Bound states of a waveguide junction with three leads

· · · A · · · ·
· · · B → · · ·
← C · D · · · ·
· E · F G · · ·
· H I J K L M N
· O · · P · · ↓

A to P are unit squares. Each arrow continues its row or column to infinity. With hard walls, bound the eigenvalues λₙ of −∇² below the continuum.

Bounds are rounded outwards (lower ones down, upper ones up). Gaps and binding energies come from the printed numbers.

The leads are 1 wide, so the continuum's edge is π² = 9.869604. Hersch's method gives each shared border its own number p, and adds p∫ψ² over that border to the energy on one side and −p∫ψ² on the other, which changes nothing in total. Each piece then separates into intervals with these Robin coefficients at their ends (∞ at walls), and λ₁ is at least the lowest piece's level. The table gives each interval's two coefficients and its ground state, with rounded constants and coordinates measured within the piece, and adds up the exact levels, each rounded down.

piece | x ends: ground state | y ends: ground state | level ≥
A | (∞, ∞): sin(πx) | (−2.5, ∞): sinh(2.46(1−y)) | 9.86 − 6.08 = 3.78
B | (∞, 2.49): sin(2.38x) | (−1.4, 2.5): sinh(1.34(1−y) + 0.60) | 5.65 − 1.81 = 3.84
C | (2.49, ∞): sin(2.38(1−x)) | (−1.5, ∞): sinh(1.29(1−y)) | 5.65 − 1.66 = 3.99
D | (∞, ∞): sin(πx) | (−2.4, 1.4): cosh(2.41(1−y) + 0.66) | 9.86 − 5.81 = 4.05
E | (∞, ∞): sin(πx) | (−2.4, 1.5): cosh(2.41(1−y) + 0.73) | 9.86 − 5.81 = 4.05
F | (∞, 0.2): sin(1.69x) | (−0.3, 2.4): sin(0.891(1−y) + 0.36) | 2.85 + 0.79 = 3.64
G | (−0.2, ∞): sin(1.43(1−x)) | (−0.4, ∞): sin(1.26(1−y)) | 2.05 + 1.59 = 3.64
H | (∞, −0.9): sin(0.542x) | (2.5, 2.4): cos(1.85y − 0.93) | 0.29 + 3.41 = 3.70
I | (0.9, −2.4): cosh(2.42x + 0.39) | (∞, ∞): sin(πy) | −5.85 + 9.86 = 4.01
J | (2.4, −0.4): sin(0.783x + 0.32) | (∞, 0.3): sin(1.74y) | 0.61 + 3.03 = 3.64
K | (0.4, 2.4): sin(1.35(1−x) + 0.51) | (2.5, 0.4): sin(1.36y + 0.50) | 1.81 + 1.84 = 3.65
L | (−2.4, 2.4): exp(−2.4x) | (∞, ∞): sin(πy) | −5.76 + 9.86 = 4.10
M | (−2.4, 1.5): cosh(2.41(1−x) + 0.73) | (∞, ∞): sin(πy) | −5.81 + 9.86 = 4.05
N | (−1.5, ∞): sinh(1.29(1−x)) | (2.49, ∞): sin(2.38(1−y)) | −1.66 + 5.65 = 3.99
O | (∞, ∞): sin(πx) | (∞, −2.5): sinh(2.46y) | 9.86 − 6.08 = 3.78
P | (∞, ∞): sin(πx) | (∞, −2.5): sinh(2.46y) | 9.86 − 6.08 = 3.78

The leads at B, C and N, with p = −2.49, have π² − 2.49² ≥ 3.66. So λ₁ ≥ 3.64.

Cutting off a lead 1.5 widths down with a Robin wall of coefficient κ leaves a tail that costs at least its threshold minus κ². So λₙ is at least the smaller of that and the cut region's n-th level, which finite elements bound by Lehmann–Goerisch. The same functions, with tails that decay at the rate κ, give upper bounds. Binding is the edge minus the upper bound.

n | κ | lower | upper | binding/edge | gap/binding
1 | 2.416 | 4.03095 | 4.03099 | 59.2% | 0.00069%
2 | 1.416 | 7.86115 | 7.86140 | 20.3% | 0.012%
3 | 1.383 | 7.95353 | 7.95380 | 19.4% | 0.014%
4 | 1.284 | 8.21920 | 8.21956 | 16.7% | 0.022%
5 | 0.817 | 9.20168 | 9.20182 | 6.77% | 0.021%
6 | 0.7267 | 9.34109 | 9.34126 | 5.35% | 0.032%

Neumann cuts at the arrows' tails leave level 7 at or above 10.05, so exactly six levels lie below the edge. The maps give the trial probabilities in percent (uncertified), with the sign of ψ, or ± where both signs matter.

n = 1, with under 1% in the leads:
 ·  · <1  ·  ·  ·  ·
 ·  · <1  ·  ·  ·  ·
<1  ·  1  ·  ·  ·  ·
<1  · 21 19  ·  ·  ·
<1  1 24 32  1 <1 <1
<1  ·  ·  1  ·  ·  ·

n = 2, with 6% in the leads:
  ·   ·  +2   ·   ·   ·   ·
  ·   · +19   ·   ·   ·   ·
 +1   ·  +7   ·   ·   ·   ·
 +3   · +10  ±1   ·   ·   ·
+16  +7  +3 −16  −4  <1  <1
 +2   ·   ·  −3   ·   ·   ·

n = 3, with 7% in the leads:
  ·   ·  −3   ·   ·   ·   ·
  ·   · −23   ·   ·   ·   ·
 +2   ·  −5   ·   ·   ·   ·
 +8   ·  −1  <1   ·   ·   ·
+35 +10  +1  <1  <1  <1  <1
 +5   ·   ·  <1   ·   ·   ·

n = 4, with 7% in the leads:
  ·   ·  +3   ·   ·   ·   ·
  ·   · +19   ·   ·   ·   ·
 <1   ·  ±2   ·   ·   ·   ·
 +2   · −15  ±2   ·   ·   ·
 +7  ±1  −4 +24  +7  +1  <1
 +1   ·   ·  +5   ·   ·   ·

n = 5, with 29% in the leads:
  ·   ·  <1   ·   ·   ·   ·
  ·   ·  <1   ·   ·   ·   ·
 <1   ·  <1   ·   ·   ·   ·
 <1   ·  +1  <1   ·   ·   ·
 <1  <1  <1  −1  +2 +21 +46
 <1   ·   ·  <1   ·   ·   ·

n = 6, with 34% in the leads (rounding makes the sum 101%):
  ·   ·  <1   ·   ·   ·   ·
  ·   ·  <1   ·   ·   ·   ·
+44   ·  <1   ·   ·   ·   ·
+13   ·  +1  +1   ·   ·   ·
 −3  −3  −1  <1  <1  <1  <1
 −1   ·   ·  <1   ·   ·   ·